Choosing moments to bound the energy of a C₁₂H₁₂ hydrocarbon with one square in the Pariser–Parr–Pople model

The molecule is C₁₂H₁₂, with the SMILES C=CC(=C)C(=C)C1=CC(C=C)=C1. Its 12 carbons, numbered in that order, have one π orbital each, and the 12 bonds are 1–2–3–4, 5–6, 7–8–9–10–11, 3–5, 5–7, 7–12 and 9–12. The Hamiltonian is H = −Σ tᵢⱼhᵢⱼ + U Σ nᵢ↑nᵢ↓ + Σ Vᵢⱼ(nᵢ − 1)(nⱼ − 1), where hᵢⱼ = Σσ (c†ᵢσ cⱼσ + h.c.) hops along a bond. The hopping tᵢⱼ is 2.6 eV on 1–2, 3–4, 5–6 and 10–11, 2.2 eV on 2–3, 3–5, 5–7 and 9–10, and 2.4 eV on the other bonds, with U = 11.26 eV. The geometry is idealized as flat, with bonds of 1.4 Å, regular rings, radial bonds from the rings and 120° angles in the chains; 1–2–3–5, 2–3–5–7, 3–5–7–8 and 12–9–10–11 are trans. The last sum has each pair of atoms once. At r Å apart, Vᵢⱼ is Ohno's form U/√(1 + (Ur/14.4)²) rounded to 0.01 eV, which at the shortest distances gives 7.59 eV at 1.40 Å, 6.11 eV at 1.98 Å and 5.25 eV at 2.425 Å.

E₀ is the lowest energy of this finite lattice model with 12 π electrons. Which of 11 families of constraints raise a lower bound on it most cheaply?

Bounds are rounded outwards (lower ones down, upper ones up), and in the table of candidates, shares between 1.5% and 2% are rounded down. Unless stated otherwise, gaps and percentages come from the printed numbers.

The Hückel levels are ±5.565, ±4.527, ±3.163, ±2.385, ±1.512 and 0 (twice) eV, so 12 free electrons leave an open shell, with two in the two orbitals at 0 eV, at a total of −34.30 eV. With the interaction, the best determinant found, which breaks spin symmetry with |n↑ − n↓| up to 0.66, gives E₀ ≤ −23.2893 eV, and a Lanczos vector of spin 0 over 853,776 determinants gives E₀ ≤ −24.8564 eV. Their difference, 1.5671 eV, serves as the correlation energy.

A ground state makes the matrix ⟨A†B⟩ positive semidefinite for A, B in any list of operators, and has ⟨A†(Σnᵢ − 12)⟩ = 0, so the least ⟨H⟩ under these conditions is a lower bound. The first list has 1, cᵢσ, nᵢ, nᵢ↑nᵢ↓, cᵢ↑cᵢ↓, the spins Sᵢ and their adjoints. Averaging over spin rotations and particle–hole conjugation leaves 312 unknown moments, and the bound is −34.3035 eV, which up to rounding is no better than dropping the interaction. No state has the optimal moments found. They make atom 3 empty, single and double with probabilities p₀ = 0.000, p₁ = 1.000 and p₂ = 0.000, for which Cauchy–Schwarz limits √(⟨h₂₃⟩² + ⟨h₃₄⟩² + ⟨h₃₅⟩²) to √(8p₁)(√p₀ + √p₂) = 0.00, yet they have √(0.732² + 1.734² + 0.670²) = 2.00.

At atom 3 the equations of motion are
  [c₃↑, H] = −2.2c₂↑ − 2.6c₄↑ − 2.2c₅↑ + 11.26n₃↓c₃↑ + φc₃↑,
  [n₃↓c₃↑, H] = 11.26n₃↓c₃↑ + φn₃↓c₃↑ − 2.2(n₃↓c₂↑ − S⁻₃c₂↓ + c†₂↓c₃↑c₃↓) − 2.6(n₃↓c₄↑ − S⁻₃c₄↓ + c†₄↓c₃↑c₃↓) − 2.2(n₃↓c₅↑ − S⁻₃c₅↓ + c†₅↓c₃↑c₃↓),
where φ = 7.59(n₂ − 1) + 7.59(n₄ − 1) + 7.59(n₅ − 1) + 5.25(n₁ − 1) + … is the potential of the other atoms.
They suggest some of these 11 candidates, each taken together with adjoints, spin-rotated images and i ↔ j:
- Hubbard operators: nᵢ↓cᵢ↑ on the 12 atoms
- singlet pairs: cᵢ↑cⱼ↓ − cᵢ↓cⱼ↑ on the 12 bonds
- triplet pairs: cᵢ↑cⱼ↑ on the 12 bonds
- spin-dressed electrons: Sᶻᵢcⱼ↑ + S⁻ᵢcⱼ↓ on the 12 bonds
- charge-dressed electrons: nᵢcⱼ↑ on the 12 bonds
- spin-3/2 operators: S⁺ᵢcⱼ↓ on the 12 bonds
- electron triples: cᵢ↑cᵢ↓cⱼ↑ on the 12 bonds
- distant spin dressings: Sᶻᵢcₖ↑ + S⁻ᵢcₖ↓ on the 14 pairs i, k two bonds apart
- distant hops: c†ᵢσ cₖσ′ on the 14 pairs i, k two bonds apart
- two-site density matrices: ρ ⪰ 0 on the 12 bonds
- three-site density matrices: ρ ⪰ 0 on the 16 connected triples

Each round tries every candidate left. The table gives the share of the remaining gap that it closes, and in brackets the moments that it adds. Of those that close at least 2% and a third of the round's largest share, the best per added moment is kept. A row ends when its family is kept. We stop after six rounds. Figures for sets whose bounds aren't printed use unrounded values.

candidate | round 1 | round 2 | round 3 | round 4 | round 5 | round 6
Hubbard operators | 54% (96) | 42% (84)
singlet pairs | 34% (66) | 9% (66) | 0% (66) | 0% (66) | 0% (50) | 1% (50)
triplet pairs | 0% (66) | 0% (66) | 0% (66) | 0% (66) | 0% (50) | 0% (50)
spin-dressed electrons | 0% (248) | 29% (236) | 23% (356) | 26% (556)
charge-dressed electrons | 49% (248) | 29% (236) | 41% (356)
spin-3/2 operators | 0% (160) | 3% (148) | 0% (148) | 0% (148) | 2% (100) | 0% (100)
electron triples | 0% (160) | 1.6% (148) | 0% (148) | 0.2% (132) | 0% (132) | <0.1% (100)
distant spin dressings | 0% (309) | 4% (309) | 10% (449) | 21% (723) | 15% (933) | 10% (901)
distant hops | 0% (623) | 2% (623) | 1.6% (595) | 0.4% (549) | 5% (503) | 0.5% (503)
two-site density matrices | 30% (12)
three-site density matrices | 59% (584) | 41% (572) | 36% (544) | 18% (464) | 19% (384)

round | added | moments | largest block | seconds for the kept set | E₀ ≥ | gap/correlation energy
1 | two-site density matrices | 324 | 13 | 0.09 | −31.5048 | 424%
2 | Hubbard operators | 408 | 24 | 0.1 | −28.7224 | 247%
3 | charge-dressed electrons | 764 | 48 | 0.3 | −27.1561 | 147%
4 | spin-dressed electrons | 1320 | 72 | 1 | −26.5597 | 109%
5 | three-site density matrices | 1704 | 72 | 2.3 | −26.2427 | 88%
6 | distant spin dressings | 2605 | 100 | 6.3 | −26.1101 | 80%

The spin-dressed electrons work together with the two-site density matrices: they raise the bound by under 0.001 eV in round 1, but by 1.925 eV in round 2. Once the two-site density matrices are in, the gain from singlet pairs falls from 3.179 eV to 0.591 eV. Leaving one family out of the final set multiplies its gap by 1.00 (two-site density matrices), 1.46 (Hubbard operators), 1.45 (charge-dressed electrons), 1.28 (spin-dressed electrons), 1.15 (three-site density matrices) and 1.11 (distant spin dressings).

Here are some uncertified moments of the optima found, beside the trial state's. Spin correlations are left out where the energy needn't fix them yet.

moment | round 1 | round 2 | round 6 | trial state
⟨n₁↑n₁↓⟩ | 0.118 | 0.168 | 0.169 | 0.167
⟨n₂↑n₂↓⟩ | 0.118 | 0.189 | 0.187 | 0.182
⟨n₃↑n₃↓⟩ | 0.091 | 0.203 | 0.200 | 0.193
⟨n₄↑n₄↓⟩ | 0.089 | 0.166 | 0.170 | 0.164
⟨n₅↑n₅↓⟩ | 0.079 | 0.201 | 0.203 | 0.194
⟨h₁₂⟩ | 1.696 | 1.763 | 1.782 | 1.788
⟨h₂₃⟩ | 1.020 | 0.766 | 0.655 | 0.616
⟨h₃₄⟩ | 1.530 | 1.646 | 1.674 | 1.701
⟨h₃₅⟩ | 0.776 | 0.698 | 0.646 | 0.568
⟨h₅₆⟩ | 1.458 | 1.526 | 1.541 | 1.626
⟨S₁·S₂⟩ | – | – | −0.437 | −0.449
⟨S₂·S₃⟩ | – | – | −0.066 | −0.060
⟨S₃·S₄⟩ | – | – | −0.381 | −0.409
⟨S₃·S₅⟩ | – | – | −0.059 | −0.050

The mean occupations per one-electron orbital, each rounded on its own, are:

level | round 1 | round 2 | round 6 | trial state
−5.565 | 1.997 | 1.996 | 1.979 | 1.964
−4.527 | 1.986 | 1.992 | 1.970 | 1.956
−3.163 | 1.981 | 1.974 | 1.955 | 1.934
−2.385 | 1.998 | 1.957 | 1.930 | 1.918
−1.512 | 1.981 | 1.905 | 1.903 | 1.893
0.000 | 1.000 | 1.000 | 1.000 | 1.000
1.512 | 0.019 | 0.095 | 0.097 | 0.107
2.385 | 0.002 | 0.043 | 0.070 | 0.082
3.163 | 0.019 | 0.026 | 0.045 | 0.066
4.527 | 0.014 | 0.008 | 0.030 | 0.044
5.565 | 0.003 | 0.004 | 0.021 | 0.036

With the multipliers checked in interval arithmetic, the families kept give −26.1101 ≤ E₀ ≤ −24.8564 eV.